Positive kernels for the spin-1 chain with Heisenberg couplings 2/(r² + 1), short-range biquadratic bonds and single-ion anisotropy

Each site n ∈ ℤ has a spin Sₙ of length 1 (ħ = 1), and

H = Σₙ Σᵣ J(r) Sₙ·Sₙ₊ᵣ + Σₙ [0.5 [(Sₙ·Sₙ₊₁)² + (Sᶻₙ)²]],

with J(r) = 2/(r² + 1) for every r ≥ 1. Bound the ground-state energy per site, e, with no cut-off on the range.

Bounds are rounded outwards (lower ones down, upper ones up), and each term of a lower bound, such as the self-energy, is rounded down. Gaps and percentages come from the printed numbers.

For a block of ℓ adjacent spins with total spin T, let Q(ℓ) = T² ≥ 0. Summed over positions, it holds each pair at distance r < ℓ with weight 2(ℓ − r), and each Sₙ² with weight ℓ. Since J = 1, 2/5, 1/5, 2/17, 1/13, 2/37, … is convex, the numbers a(ℓ) = [J(ℓ − 1) − 2J(ℓ) + J(ℓ + 1)]/2 are positive: a(4) = 23/1105, a(5) = 73/8177, a(6) ≈ 0.00441, a(7) ≈ 0.00241, …. Per site, the sum of a(ℓ)Q(ℓ) over ℓ ≥ 4 is ½G(0) Sₙ² + Σᵣ G(r) Sₙ·Sₙ₊ᵣ, where G equals J for r ≥ 3 and continues inwards along a straight line, G(2) = 24/85, G(1) = 31/85 and G(0) = 38/85. G is called a positive kernel because this operator is nonnegative.

Taking that operator out of H leaves J − G = 54/85 at r = 1 and 2/17 at r = 2, the short-range terms, and the self-energy −(19/85) Sₙ² = −38/85. Apart from that constant, this is the sum of the translates of

K = (27/85) (S₁·S₂ + S₂·S₃) + (2/17) S₁·S₃ + (1/4) [(S₁·S₂)² + (S₂·S₃)²] + (1/6) [(Sᶻ₁)² + (Sᶻ₂)² + (Sᶻ₃)²],

and so at least K's lowest level per site. The sectors of K begin at 41/510 ≈ 0.08039 for total Sᶻ = 0 (7 states), 0.333 for ±1 (6), 19/30 ≈ 0.633 for ±2 (3) and 149/85 ≈ 1.753 for ±3 (1). So e ≥ 0.0803 − 0.4471 = −0.3668.

A matrix-product state of bond dimension 24, with blocks of over 49 spins bounded piecewise by Cauchy–Schwarz, gives e ≤ −0.026. It has ⟨Q(4)⟩ = 2.13, ⟨Q(5)⟩ = 2.24, ⟨Q(6)⟩ = 2.14, ⟨Q(7)⟩ = 2.26 and ⟨Q(12)⟩ = 2.51. Its Σ a(ℓ)⟨Q(ℓ)⟩ over 4 ≤ ℓ ≤ 49 is 0.091, which is 27% of the gap from −0.026 down to −0.3668.

Using only blocks with ℓ ≥ 6 gives G(0), …, G(4) ≈ 0.1913, 0.1684, 0.1455, 0.1227, 0.09979, so J − G ≈ 0.8316, 0.2545, 0.0773, 0.0179. Sharing each remaining term unevenly among its copies on five spins gives

K = 0.17 S₁·S₂ + 0.2458 S₂·S₃ + 0.2458 S₃·S₄ + 0.17 S₄·S₅ + 0.03 S₁·S₃ + 0.1945 S₂·S₄ + 0.03 S₃·S₅ + 0.03865 S₁·S₄ + 0.03865 S₂·S₅ + 0.0179 S₁·S₅ + 0.19 (S₁·S₂)² + 0.06 (S₂·S₃)² + 0.06 (S₃·S₄)² + 0.19 (S₄·S₅)² + 0.03 (Sᶻ₁)² + 0.12 (Sᶻ₂)² + 0.2 (Sᶻ₃)² + 0.12 (Sᶻ₄)² + 0.03 (Sᶻ₅)².

The lowest sectors of K begin at 0.087 for total Sᶻ = 0, 0.07896 for ±1, 0.236 for ±2 and 0.460 for ±3. So e ≥ 0.0789 − 0.1913 (self-energy) − 0.0003 (rounding of the couplings) = −0.1127.

Below, couplings that fit in a cluster are bounded by minimizing over density matrices with equal left and right marginals. The longer ones are each set to their least value, −2 J(r), or absorbed in a kernel that equals J at those distances. It is the straight line, or an optimized one that may hold any squares of weighted sums of 25 adjacent spins. A gap is the distance to −0.026 as a fraction of that bound's depth below the infinite-temperature energy of 1.

spins | ΣJ beyond the cluster | bond by bond | gap | straight line | gap | optimized | gap | its time
3 | 0.75 | −2.074 | 200% | −0.3667 | 33% | −0.297 | 26% | 0.08 s
4 | 0.55 | −1.269 | 121% | −0.152 | 12% | −0.129 | 10% | 0.2 s
5 | 0.44 | −0.954 | 90% | −0.099 | 7.1% | −0.086 | 5.8% | 0.6 s

Altogether −0.086 ≤ e ≤ −0.026. The lower bound comes from the table's optimized entry for five spins, by a separate certificate that is not printed. On five spins the optimized kernel leaves a gap of 0.060, 15 times smaller than the 0.928 from bounding far bonds one by one. The kernels there, and the uncertified means of Sₙ·Sₙ₊ᵣ, are:

r | J | straight-line G | optimized G | mean with the optimized G | in the trial state
0 | – | 0.191 | 0.178 | – | –
1 | 1.0 | 0.168 | 0.168 | −0.877 | −0.897
2 | 0.40 | 0.146 | 0.149 | −0.344 | −0.296
3 | 0.20 | 0.123 | 0.127 | 0.460 | 0.350
4 | 0.12 | 0.100 | 0.102 | −0.258 | −0.102